The order of the low levels of He₂H₂⁴⁺ (butterfly, R = 1.5 bohr)

Two electrons move in the continuum around fixed nuclei: two equilateral triangles of side R share the edge H(1)–H(2) and have their tips at He(1) and He(2), with a dihedral angle of 120°, where R = 1.5. In atomic units Ĥ = h₁ + h₂ + 1/r₁₂, with h = −∇²/2 − 1/r_H(1) − 1/r_H(2) − 2/r_He(1) − 2/r_He(2). Energies omit the nuclear repulsion, 1/1.5 + 4·2/1.5 + 4/2.25 ≈ 7.778. The point group is C2v, with H(1) at (0.75, 0, −0.43), H(2) at (−0.75, 0, −0.43), He(1) at (0, 1.13, 0.22) and He(2) at (0, −1.13, 0.22). Levels are numbered 1¹A₁, 2¹A₁, … in each sector. How much of their order can be proved?

Bounds are rounded outwards (lower ones down, upper ones up). Gaps come from the printed numbers.

The states of h below −0.84 are counted by the eigenvalues above 1 of its Birman–Schwinger kernel. Expanding that in 2024 Sturmians, with a bound on the rest, shows that eigenvalue number 30 is at most 0.979, so there are only 29: 12×a₁ + 7×b₂ + 7×b₁ + 3×a₂. Gaussian orbitals |i⟩ approximate those, and 5×a₁ + 3×b₂ + 3×b₁ + a₂ more allow for correlation. Bounds on their residuals prove h ≥ Σ eᵢ|i⟩⟨i| − 0.84(1 − P), where P projects on all 41. These are the main ones used below, with their radius about the centre of charge, their mean inverse distance from each kind of centre (which shows where they sit) and their e:

orbital | √⟨r²⟩ | ⟨1/r_H(1)⟩ | ⟨1/r_He(1)⟩ | e
1a₁ | 1.15 | 0.88 | 1.10 | −4.606
1b₂ | 1.34 | 0.68 | 1.32 | −4.078
2a₁ | 1.42 | 0.95 | 0.87 | −2.994
1b₁ | 1.46 | 1.00 | 0.63 | −2.908
3a₁ | 1.7 | 0.62 | 0.72 | −2.391
4a₁ | 2.3 | 0.52 | 0.52 | −2.021
2b₂ | 2.1 | 0.56 | 0.59 | −1.914
1a₂ | 2.1 | 0.55 | 0.58 | −1.904

Without repulsion a configuration has its bare energy, the sum of its e. A state with an electron outside P is only known to lie above −4.606 − 0.84 = −5.446, a ceiling on every bound from these orbitals. Bazley's projection restores part of the repulsion: by Cauchy–Schwarz, 1/r₁₂ is at least the operator that is (Q r₁₂ Q)⁻¹ on a set Q of configurations and 0 elsewhere, so that replacement lowers every level. Here Q holds all 1681 products, and the true Ĥ in the same space gives upper bounds (40 s). Each gap is relative to the level's distance below the one-electron ion at −4.601.

level | leading configuration (uncertified) | its bare energy | lower | upper | gap
1¹A₁ | (1a₁)² 92% | −4.606 − 4.606 = −9.212 | −8.454 | −8.424 | 0.78%
1³B₂ | 1a₁ 1b₂ 99% | −4.606 − 4.078 = −8.684 | −8.164 | −8.145 | 0.54%
1¹B₂ | 1a₁ 1b₂ 94% | −4.606 − 4.078 = −8.684 | −7.670 | −7.598 | 2.4%
2¹A₁ | (1b₂)² 77% | −4.078 − 4.078 = −8.156 | −7.366 | −7.311 | 2.0%
1³A₁ | 1a₁ 2a₁ 98% | −4.606 − 2.994 = −7.600 | −7.001 | −6.982 | 0.80%
1³B₁ | 1a₁ 1b₁ 98% | −4.606 − 2.908 = −7.514 | −6.935 | −6.921 | 0.60%
1¹B₁ | 1a₁ 1b₁ 96% | −4.606 − 2.908 = −7.514 | −6.802 | −6.770 | 1.5%
3¹A₁ | 1a₁ 2a₁ 78% | −4.606 − 2.994 = −7.600 | −6.773 | −6.709 | 3.0%
2³B₂ | 1b₂ 2a₁ 98% | −4.078 − 2.994 = −7.072 | −6.515 | −6.493 | 1.2%
2³A₁ | 1a₁ 3a₁ 97% | −4.606 − 2.391 = −6.997 | −6.436 | −6.418 | 0.99%
1¹A₂ | 1b₂ 1b₁ 89% | −4.078 − 2.908 = −6.986 | −6.416 | −6.397 | 1.1%
1³A₂ | 1b₂ 1b₁ 97% | −4.078 − 2.908 = −6.986 | −6.414 | −6.397 | 0.95%
2¹B₂ | 1b₂ 2a₁ 74% | −4.078 − 2.994 = −7.072 | −6.365 | −6.322 | 2.5%
4¹A₁ | 1a₁ 3a₁ 87% | −4.606 − 2.391 = −6.997 | −6.325 | −6.274 | 3.0%
3³A₁ | 1a₁ 4a₁ 97% | −4.606 − 2.021 = −6.627 | −6.185 | −6.173 | 0.76%
5¹A₁ | 1a₁ 4a₁ 93% | −4.606 − 2.021 = −6.627 | −6.142 | −6.119 | 1.5%
3³B₂ | 1a₁ 2b₂ 81% | −4.606 − 1.914 = −6.520 | −6.048 | −6.028 | 1.4%
2³A₂ | 1a₁ 1a₂ 95% | −4.606 − 1.904 = −6.510 | −6.015 | −5.996 | 1.4%
3¹B₂ | 1a₁ 2b₂ 52% | −4.606 − 1.914 = −6.520 | −5.989 | −5.943 | 3.4%
2¹A₂ | 1a₁ 1a₂ 85% | −4.606 − 1.904 = −6.510 | −5.960 | −5.923 | 2.8%

The same calculation puts every other level at −5.922 or above, so exactly 11·1 + 9·3 = 38 states lie lower, counting each level's spin and spatial degeneracy. The proved order is 1¹A₁ < 1³B₂ < 1¹B₂ < 2¹A₁ < 1³A₁ < 1³B₁ < {1¹B₁, 3¹A₁} < 2³B₂ < 2³A₁ < {1¹A₂, 1³A₂} < {2¹B₂, 4¹A₁} < 3³A₁ < 5¹A₁ < 3³B₂ < 2³A₂ < {3¹B₂, 2¹A₂}, with overlapping enclosures in braces. Repulsion puts 1³A₂ below 2¹B₂, although 1b₂ 1b₁ starts 0.086 above 1b₂ 2a₁.

Separate Temple–Lehmann bounds with correlated Gaussians narrow 1¹A₁ to [−8.426294, −8.426152], 1³B₂ to [−8.1459109, −8.1458743], 1¹B₂ to [−7.604991, −7.604844], 2¹A₁ to [−7.3167, −7.3153] and 3¹A₁ to [−6.7212, −6.7158]. That sharpens the order to 1¹A₁ < 1³B₂ < 1¹B₂ < 2¹A₁ < 1³A₁ < 1³B₁ < 1¹B₁ < 3¹A₁ < 2³B₂ < 2³A₁ < {1¹A₂, 1³A₂} < {2¹B₂, 4¹A₁} < 3³A₁ < 5¹A₁ < 3³B₂ < 2³A₂ < {3¹B₂, 2¹A₂}.

Where one configuration makes up at least half of both a triplet and a singlet of the same symmetry, the best of these enclosures test Hund's rule. The means are those of the pure configuration in each spin:

configuration | levels | ⟨r₁₂⟩ | ⟨1/r₁₂⟩ | singlet − triplet | lower level
1a₁ 1b₂ | 1³B₂, 1¹B₂ | 2.07, 1.12 | 0.537, 1.20 | [0.5408833, 0.5410669] | triplet
1a₁ 2a₁ | 1³A₁, 3¹A₁ | 1.81, 1.57 | 0.629, 0.897 | [0.2608, 0.2852] | triplet
1a₁ 1b₁ | 1³B₁, 1¹B₁ | 1.88, 1.58 | 0.607, 0.813 | [0.119, 0.165] | triplet
1b₂ 2a₁ | 2³B₂, 2¹B₂ | 2.00, 1.64 | 0.583, 0.860 | [0.128, 0.193] | triplet
1a₁ 3a₁ | 2³A₁, 4¹A₁ | 1.95, 1.80 | 0.599, 0.759 | [0.093, 0.162] | triplet
1b₂ 1b₁ | 1³A₂, 1¹A₂ | 1.89, 1.86 | 0.605, 0.656 | [−0.019, 0.017] | undecided
1a₁ 4a₁ | 3³A₁, 5¹A₁ | 2.45, 2.40 | 0.471, 0.554 | [0.031, 0.066] | triplet
1a₁ 2b₂ | 3³B₂, 3¹B₂ | 2.23, 2.19 | 0.530, 0.598 | [0.039, 0.105] | triplet
1a₁ 1a₂ | 2³A₂, 2¹A₂ | 2.23, 2.19 | 0.531, 0.597 | [0.036, 0.092] | triplet